Energy bounds for the spin-½ Heisenberg chain with bonds from the substitution A → AB, B → AAAA

An infinite chain has spins Sₙ of length ½ (ħ = 1). A bond of type A adds 0.25 Sₙ·Sₙ₊₁ to H, and one of type B adds Sₙ·Sₙ₊₁. The letters are those of the infinite word that A → AB, B → AAAA generates. Bound the ground-state energy per site, e.

Bounds are rounded outwards (lower ones down, upper ones up). Gaps come from the printed bounds.

The word begins ABAAAAABABABABABAAAAABAA. The letter counts transform by [[1, 4], [1, 0]], with leading eigenvalue (1 + √17)/2, so A and B have frequencies (7 − √17)/4 and (−3 + √17)/4. Counting longer words in the substituted ones gives theirs likewise. Share each term equally among the windows of three spins that hold it. H is the sum of the windows' operators, so e is at least the mean of their lowest levels.

bonds | frequency | operator | lowest level
AA | (5 − √17)/2 | 0.125 S₁·S₂ + 0.125 S₂·S₃ | −0.125
AB | (−3 + √17)/4 | 0.125 S₁·S₂ + 0.5 S₂·S₃ | −(5 + 2√13)/32 ≈ −0.3816
BA | (−3 + √17)/4 | 0.5 S₁·S₂ + 0.125 S₂·S₃ | −(5 + 2√13)/32 ≈ −0.3816

So e ≥ −0.2691.

On four spins equal shares give −0.2752. Shares may depend on the word, if they still add up along the chain. These optimized and rounded ones do better:

bonds | frequency | operator | lowest level
AAA | (15 − 3√17)/8 | 0.05 S₁·S₂ + 0.15 S₂·S₃ + 0.05 S₃·S₄ | −(5 + 2√7)/80 ≈ −0.1286
AAB | (5 − √17)/8 | 0.05 S₁·S₂ + 0.2 S₂·S₃ + 0.5 S₃·S₄ | −(15 + 2√93)/80 ≈ −0.4286
ABA | (−3 + √17)/4 | 0 | 0
BAA | (5 − √17)/8 | 0.5 S₁·S₂ + 0.2 S₂·S₃ + 0.05 S₃·S₄ | −(15 + 2√93)/80 ≈ −0.4286
BAB | (−11 + 3√17)/8 | 0.5 S₁·S₂ + 0.25 S₂·S₃ + 0.5 S₃·S₄ | −(5 + 2√13)/16 ≈ −0.7632

So e ≥ −0.2669.

On five spins equal shares give −0.2647. These optimized and rounded ones do better:

bonds | frequency | operator | lowest level
AAAA | (5 − √17)/4 | 0.04 S₁·S₂ + 0.08 S₂·S₃ + 0.1 S₃·S₄ + 0.03 S₄·S₅ | −0.1194
AAAB | (5 − √17)/8 | 0.04 S₁·S₂ + 0.1 S₂·S₃ + 0.04 S₃·S₄ + 0.04 S₄·S₅ | −0.1116
AABA | (5 − √17)/8 | 0.02 S₁·S₂ + 0.1 S₂·S₃ + 0.46 S₃·S₄ + 0.07 S₄·S₅ | −0.3675
ABAA | (5 − √17)/8 | 0.08 S₁·S₂ + 0.46 S₂·S₃ + 0.12 S₃·S₄ + 0.03 S₄·S₅ | −0.3779
ABAB | (−11 + 3√17)/8 | 0.08 S₁·S₂ + 0.46 S₂·S₃ + 0.06 S₃·S₄ + 0.04 S₄·S₅ | −0.3795
BAAA | (5 − √17)/8 | 0.04 S₁·S₂ + 0.02 S₂·S₃ + 0.1 S₃·S₄ + 0.03 S₄·S₅ | −0.1076
BABA | (−11 + 3√17)/8 | 0.04 S₁·S₂ + 0.04 S₂·S₃ + 0.46 S₃·S₄ + 0.07 S₄·S₅ | −0.3778

So e ≥ −0.2616.

From above, cut the chain into blocks in symmetrized ground states, so that cut bonds average to zero. For example, open blocks have ground energies −0.188 for A, −0.750 for B, −0.404 for AAA, −0.948 for AAB, −0.808 for ABA and −1.506 for BAB. Optimized cuts give e ≤ −0.2515 for blocks of up to 2 spins, −0.2552 for 4, −0.2565 for 6, −0.2568 for 8, −0.2572 for 10, −0.25743 for 12 and −0.25754 for 14. With up to six, the main blocks are BAAAA (33% of the spins), AAAAB (33%) and BABAB (26%). After 7 substitutions A and B become blocks of 622 and 984 spins that tile the chain with the frequencies of A and B. On them, matrix-product states of bond dimension 16 have energies of at most −163.40 and −245.12, so the mean energy over the mean length gives e ≤ −0.25751.

In the optimized lower bounds below, each window may pass to the next any operator on their common spins, which can beat the shares printed above. A gap is the distance to −0.25754, as a fraction of |e| ≈ 0.25754.

spins | words | equal shares | gap | optimized | gap | time
3 | 3 | −0.2691 | 4.5% | −0.2691 | 4.5% | 0.07 s
4 | 5 | −0.2752 | 6.9% | −0.2668 | 3.6% | 0.2 s
5 | 7 | −0.2647 | 2.8% | −0.2607 | 1.2% | 0.4 s
6 | 10 | −0.2659 | 3.2% | −0.2594 | 0.72% | 0.8 s
7 | 12 | −0.2626 | 2.0% | −0.25847 | 0.36% | 2 s
8 | 14 | −0.2627 | 2.0% | −0.25844 | 0.35% | 7 s

Hence −0.25844 ≤ e ≤ −0.25754. The lower bound comes from the optimized windows of eight spins in this table, by a separate certificate that is not printed.